Bottom of the lowest band, from local energies, in a rectangular lattice with plane group p2mg

A particle in the infinite continuum has H = −∇² + V, where

V = −C₁ − C₂
C₁ = sin x sin y
C₂ = cos 2x cos y

The coordinates are the phases bᵢ·r of the cell's reciprocal basis, so ∇² = ∂x² + 0.75∂y², with energies in units of ħ²b₁²/2m. Reciprocal vectors G = (h, j) have integer entries, and |G|² = h² + 0.75j². Bound the least energy E₀, which is measured from V's mean.

Bounds are rounded outwards (lower ones down, upper ones up). Percentages come from the printed numbers.

Term by term V ≥ −(1×1 + 1×1) = −2, and subdividing the cell proves V ≥ v = −1.42. To improve on E₀ ≥ −1.42, write H = (∇ + ∇S)†·(∇ + ∇S) + ε, with S real and periodic. Here ε = V + ∇²S − |∇S|² is the local energy of exp(−S). The first term is nonnegative and annihilates exp(−S), so min ε ≤ E₀ ≤ max ε (Barta).

Build S from C₁ and C₂. Each symmetrized wave C below has −∇²C = tC, so its coefficient in ∇Cᵢ·∇Cⱼ is that in CᵢCⱼ times (tᵢ + tⱼ − t)/2.

wave | t | size at most
C₁ | 1.75 | 1
C₂ | 4.75 | 1
C₃ = cos 2y | 3 | 1
C₄ = cos 2x | 4 | 1
C₅ = sin x sin 2y | 4 | 1
C₆ = cos 2x cos 2y | 7 | 1
C₇ = sin 3x sin 2y | 12 | 1
C₈ = cos 4x | 16 | 1
C₉ = cos 4x cos 2y | 19 | 1

C₁² = 1/4 − (1/4) C₃ − (1/4) C₄ + (1/4) C₆, so |∇C₁|² = 7/16 − (1/16) C₃ + (1/16) C₄ − (7/16) C₆
C₁C₂ = −(1/4) C₅ + (1/4) C₇, so ∇C₁·∇C₂ = −(5/16) C₅ − (11/16) C₇
C₂² = 1/4 + (1/4) C₃ + (1/4) C₈ + (1/4) C₉, so |∇C₂|² = 19/16 + (13/16) C₃ − (13/16) C₈ − (19/16) C₉

For S = s₁C₁ + s₂C₂, ε has mean −0.4375 s₁² − 1.1875 s₂², and its terms include C₁ times −1 − 1.75 s₁ and C₂ times −1 − 4.75 s₂.

The coefficients −4/7 and −4/19 would make ∇²S cancel V. Tuned for a term-by-term estimate, S = −0.57 C₁ − 0.21 C₂ gives
ε = −0.1945125 − 0.0025 C₁ − 0.0025 C₂ − 0.015525 C₃ − 0.02030625 C₄ + 0.0748125 C₅ + 0.14214375 C₆ + 0.1645875 C₇ + 0.03583125 C₈ + 0.05236875 C₉.
The waves add up to at most 0.5106 in size, so E₀ ≥ −0.706.

Tuned for the true minimum, S = −0.52 C₁ − 0.18 C₂ gives
ε = −0.156775 − 0.09 C₁ − 0.145 C₂ − 0.009425 C₃ − 0.0169 C₄ + 0.0585 C₅ + 0.1183 C₆ + 0.1287 C₇ + 0.026325 C₈ + 0.038475 C₉.
At (π/2, π), ε ≈ −0.348, and subdivision proves −0.365 ≤ ε ≤ 0.15 everywhere.

Since min ε is concave in S, it can be maximized numerically, and then proved by subdivision. The listed waves join S in order of their terms' sizes in the last ε above. The shortfall is measured from the upper end of −0.186651 ≤ E₀ ≤ −0.186650, which Ritz's method and a Schur complement give in 461 fully symmetric functions (the ground state is positive, so it has that symmetry).

waves in S | rounded coefficients of C₁, C₂ | E₀ ≥ | relative shortfall | time
C₁ and C₂ | −0.52, −0.18 | −0.363 | 94% | 34 ms
+ C₆, C₇ | −0.49, −0.22 | −0.301 | 61% | 50 ms
+ C₅, C₈, C₉ | −0.51, −0.20 | −0.234 | 25% | 44 ms
+ C₃, C₄ | −0.54, −0.20 | −0.221 | 18% | 74 ms
+ 9 more from the previous row's ε | −0.55, −0.21 | −0.1931 | 3.5% | 0.2 s
+ 18 more from the previous row's ε | −0.55, −0.21 | −0.18714 | 0.26% | 0.5 s

Add one wave to C₁ and C₂ and optimize again, for six of the seven others. C₄ with a rounded coefficient of −0.024 gives E₀ ≥ −0.356 (removing 4.0% of the shortfall), C₅ with 0.024 gives −0.329 (19%), C₆ with 0.015 gives −0.357 (3.4%), C₇ with 0.016 gives −0.301 (35%) and C₈ with 0.0038 gives −0.330 (19%). C₉ removes little or nothing.

Second-order perturbation theory gives −1²×(1/4)/1.75 − 1²×(1/4)/4.75 ≈ −0.1955, which is provably too low, by about 4.7% of |E₀|.